From density inequalities to an energy bound: Gd⁷⁺

The gadolinium ion Gd⁷⁺ has 57 electrons and a fixed nucleus, with H = Σᵢ(−½∇ᵢ² − 64/rᵢ) + W (continuum, nonrelativistic, atomic units), where W sums 1/rᵢⱼ over 1596 pairs. A state with density ρ has kinetic energy T ≥ K∫ρ^(5/3) with K = 2.235 (Lieb–Thirring, with Frank, Hundertmark, Jex and Nam's constant), and ⟨W⟩ ≥ D(ρ) − C∫ρ^(4/3) with C = 1.68 (Lieb–Oxford), where D is the Hartree energy. Use them to bound Gd⁷⁺'s lowest energy E.

Bounds are rounded outwards (lower ones down, upper ones up). Gaps and percentages come from the printed numbers.

The Hartree–Fock determinant [Kr] 4d¹⁰ 4f⁶ 5s² 5p³ ¹⁰F° gives E ≤ −10808. It has T = 10808 against K∫ρ^(5/3) = 7987, and a repulsion 234 below its Hartree energy against the allowance C∫ρ^(4/3) = 507 (ρ spherically averaged). So Lieb–Thirring gives away 2821, or 26% of T, and Lieb–Oxford 273.

Without W, Lieb–Thirring gives E ≥ −1.471 × 64² × 57^(1/3) ≥ −23189, where the exact shells give −64²(2/2 + 8/8 + 18/18 + 29/32) ≥ −16000. To keep W, use D(ρ) ≥ ∫Vρ − D(σ), which drops D(ρ − σ) ≥ 0. Here σ is a sum of Gaussians of charges q and radii a, with the potential V = Σq erf(r/a)/r. Then E ≥ 57μ − D(σ) + ∫min[Kρ^(5/3) − Cρ^(4/3) − (64/r − V + μ)ρ], minimized over ρ at each point. With (q, a) = (1.2, 0.01), (7.4, 0.048), (20.6, 0.16), (27.1, 0.46) and μ = −6.3, E ≥ −16845. That is still 845 below the bare shells.

Instead, apply Lieb–Thirring only to a share ε of T, just to tame the concave term, and keep the rest exact. As f(ρ) = εKρ^(5/3) − Cρ^(4/3) ≥ −C²ρ/(4εK), that costs about εT + 57C²/(4εK) = 10808ε + 18.0/ε, which suggests ε ≈ 0.041. The full bound is best at ε = 0.04, which leaves 57 electrons in h = −0.48∇² − 64/r + V − C²/(0.16K), a shift of about 7.89. Then (q, a) = (1.2, 0.013), (5.5, 0.054), (16.7, 0.16), (22.9, 0.47), (10.8, 1.1) gives D(σ) ≤ 4065.23 (the unrounded sum of self-energies near 44.2, 223, 695, 445, 42.3 and cross terms near 134, 141, 65.9, 13.3, 614, 300, 60.9, 869, 183, 233) and, per electron, the lower bounds 1s² −1792.09, 2s² −292.31, 2p⁶ −277.88, 3s² −72.97, 3p⁶ −66.69, 3d¹⁰ −55.05, 4s² −23.49, 4p⁶ −21.07, 4d¹⁰ −16.81, 5s² −12.41, 5p⁶ −11.67, 4f³ −11.65, so E ≥ −7403.95 − 4065.23 ≥ −11470.

A better line under f is a tangent to its convex envelope g, taken at the local value of σ: f(ρ) ≥ g(σ) + g′(σ)(ρ − σ). For ε = 0.057, g = f above ρ = (C/(2εK))³ = 287, where the determinant has about 14 electrons. Now h = −0.4715∇² − 64/r + V + g′(σ), with (q, a) = (0.17, 0.007), (1.2, 0.016), (5.5, 0.057), (16.5, 0.16), (23.7, 0.47), (10, 1.1). The tables give its terms at a few radii (adding V's parts as rounded), and then its filled levels beside the unscreened ones.

r | σ | V | g′(σ)
0.01 | 53100 | 16 + 75 + 108 + 116 + 57 + 10 = 382 | 216
0.03 | 6350 | 6 + 40 + 100 + 115 + 57 + 10 = 328 | 31.3
0.1 | 776 | 2 + 12 + 54 + 103 + 56 + 10 = 237 | −2.65
0.3 | 50 | 0.6 + 4.0 + 18.3 + 54.6 + 50.0 + 10.0 = 137.5 | −5.54
1 | 1.03 | 0.2 + 1.2 + 5.5 + 16.5 + 23.6 + 8.0 = 55.0 | −5.54
3 | under 0.001 | 0.06 + 0.40 + 1.83 + 5.50 + 7.90 + 3.33 = 19.02 | −5.54

subshell | electrons | −64²/(1.886n²) | determinant's orbital energy | level ≥
1s | 2 | −2172 | −1751 | −1711.76
2s | 2 | −543 | −286 | −282.98
2p | 6 | −543 | −272 | −270.77
3s | 2 | −241 | −67.8 | −69.67
3p | 6 | −241 | −61.5 | −64.08
3d | 10 | −241 | −49.7 | −53.46
4s | 2 | −136 | −17.2 | −20.82
4p | 6 | −136 | −14.6 | −18.58
4d | 10 | −136 | −9.95 | −14.49
5s | 2 | −86.9 | −5.06 | −10.03
5p | 6 | −86.9 | −4.43 | −9.32
4f | 3 | −136 | −4.65 | −9.32

With D(σ) ≤ 4098.86 (the unrounded sum of self-energies near 1.65, 35.9, 212, 679, 477, 36.3 and cross terms near 13.2, 18.4, 19.8, 9.67, 1.74, 126, 139, 68.2, 12.3, 603, 311, 56.3, 889, 167, 224) and ∫[σg′(σ) − g(σ)] ≤ 171.86, E ≥ −7074.48 − 4098.86 − 171.86 ≥ −11346. Other shares, with σ refitted, give:

ε | constant shift: E ≥ | tangent: E ≥ | gain
0.01 | −12485 | −12485 | none
0.03 | −11506 | −11460 | 46
0.1 | −11934 | −11413 | 521
0.2 | −13313 | −11711 | 1602

Evaluating each step in the determinant splits the gap (uncertified):

step | constant, ε = 0.04 | tangent, ε = 0.057
Lieb–Oxford | 273 | 273
Lieb–Thirring on εT | 113 | 161
replacing f by a line | 262 | 95
D(ρ − σ) | 2 | 1
the rest (orbital relaxation, mesh and rounding) | 12 | 8

The pointwise, constant and tangent bounds miss the determinant by 56%, 6.1% and 5.0% of its energy. In the last, Lieb–Oxford causes 51% of the gap. The bound −11346 closes 90% of the bare shells' gap. Onsager's smearing, which needs no share of T, gives the best bound, E ≥ −11031. The pointwise, constant and tangent bounds took 0.5, 2 and 10 seconds, but the constant one started from the σ of Onsager's bound, which took 10.